Particular solutions in a convex heptagon

The vertices are A(0, 0), B(4, 0), C(8, 2), D(9, 3), E(5, 7), F(2, 4) and G(0, 1), anticlockwise. Enclose the lowest eigenvalues of the continuum −∇² with hard walls.

Bounds are rounded outwards (lower ones down, upper ones up), and the relative error ε is rounded up.

In polar coordinates about a corner, with θ = 0 on the next side and continuous across the polygon, write [ν] = J_ν(0.788r) sin νθ. If ν is a multiple of 180°/angle, this vanishes on both adjacent sides. The sum u of the terms below solves −∇²u = 0.788²u exactly, and is fitted to be small on the walls. Every fit starts from an accurate finite-element estimate of the level.

corner | angle | terms | r, θ at (4.5, 3) | value there
A | 90° | 0.56[2] | 5.408, 33.7° | 0.15121
B | 153.43° | 1.05[1.173] + 1.02[2.346] + 0.23[3.519] | 3.041, 54.0° | 0.78289
C | 161.57° | 0.13[1.114] + 0.23[2.228] − 1.25[3.342] | 3.640, 119.1° | −0.22817
D | 90° | −1.33[2] | 4.500, 45.0° | −0.60196
E | 90° | 1.85[2] | 4.031, 37.9° | 0.86858
F | 168.69° | 0.72[1.067] + 0.43[2.134] − 0.6[3.201] | 2.693, 101.9° | 0.33527
G | 146.31° | 0.25[1.230] + 0.74[2.461] | 4.924, 114.0° | −0.31037

side | u at its midpoint, corner by corner | proved bound on its size along the side
AB | −0.2479 + 0.2230 − 0.3102 + 0.1586 + 0.1840 = 0.0075 | 0.015
BC | 0.0215 − 0.2457 + 0.2072 + 0.2186 − 0.1955 = 0.0061 | 0.012
CD | −0.0918 + 0.0567 + 0.1004 − 0.1999 + 0.1476 = 0.0130 | 0.014
DE | −0.1657 + 0.2685 + 0.2217 − 0.4100 + 0.0868 = 0.0013 | 0.011
EF | −0.0003 − 0.0705 + 0.2411 − 0.1134 − 0.0504 = 0.0065 | 0.0098
FG | 0.1464 − 0.1343 − 0.4213 + 0.3850 + 0.0293 = 0.0051 | 0.019
GA | −0.0580 − 0.0855 + 0.2915 − 0.1447 + 0.0069 = 0.0102 | 0.011

On the disc of radius 2.45 about (4.5, 3), the angular mean of u is 0.9975 J₀(0.788r), whose square integrates to 0.9975²π×2.45²(J₀² + J₁²), with J₀ = 0.2640 and J₁ = 0.5802 at the rim. So ‖u‖ ≥ 2.76. Then ε = (wall maximum)√area/‖u‖ ≤ 0.019√35/2.76 ≤ 0.041, and Moler–Payne puts a level between 0.788²/(1 ± ε), in [0.596, 0.648]. It is λ₁, since finite elements prove λ₂ ≥ 1.23. Longer sums, with the wavenumber refitted, give:

terms | relative error ε | lower | upper | time
16 | 0.013 | 0.615 | 0.632 | 0.3 s
24 | 0.0031 | 0.6216 | 0.6256 | 0.4 s
32 | 0.00016 | 0.62350 | 0.62371 | 0.5 s
40 | 4.1×10⁻⁵ | 0.623575 | 0.623627 | 0.6 s
48 | 1.1×10⁻⁵ | 0.623593 | 0.623608 | 0.7 s

With one corner left out and all 32 terms placed at the others, ε is 0.028 without B (ν = 1.173), 0.020 without F (ν = 1.067), 0.011 without C (ν = 1.114), 0.0035 without G (ν = 1.230), 0.00024 without D (ν = 2), 0.00019 without E (ν = 2) and 0.00017 without A (ν = 2).

Higher levels are enclosed in the same way, and numbered by finite-element bounds on their neighbours.

level | the one before ≤ | the next ≥ | ε, 48 terms | enclosure
2 | 0.624 | 1.77 | 2.0×10⁻⁵ | 1.240409 to 1.240460
3 | 1.25 | 2.09 | 4.5×10⁻⁵ | 1.79444 to 1.79461
4 | 1.80 | 2.62 | 0.00014 | 2.12579 to 2.12640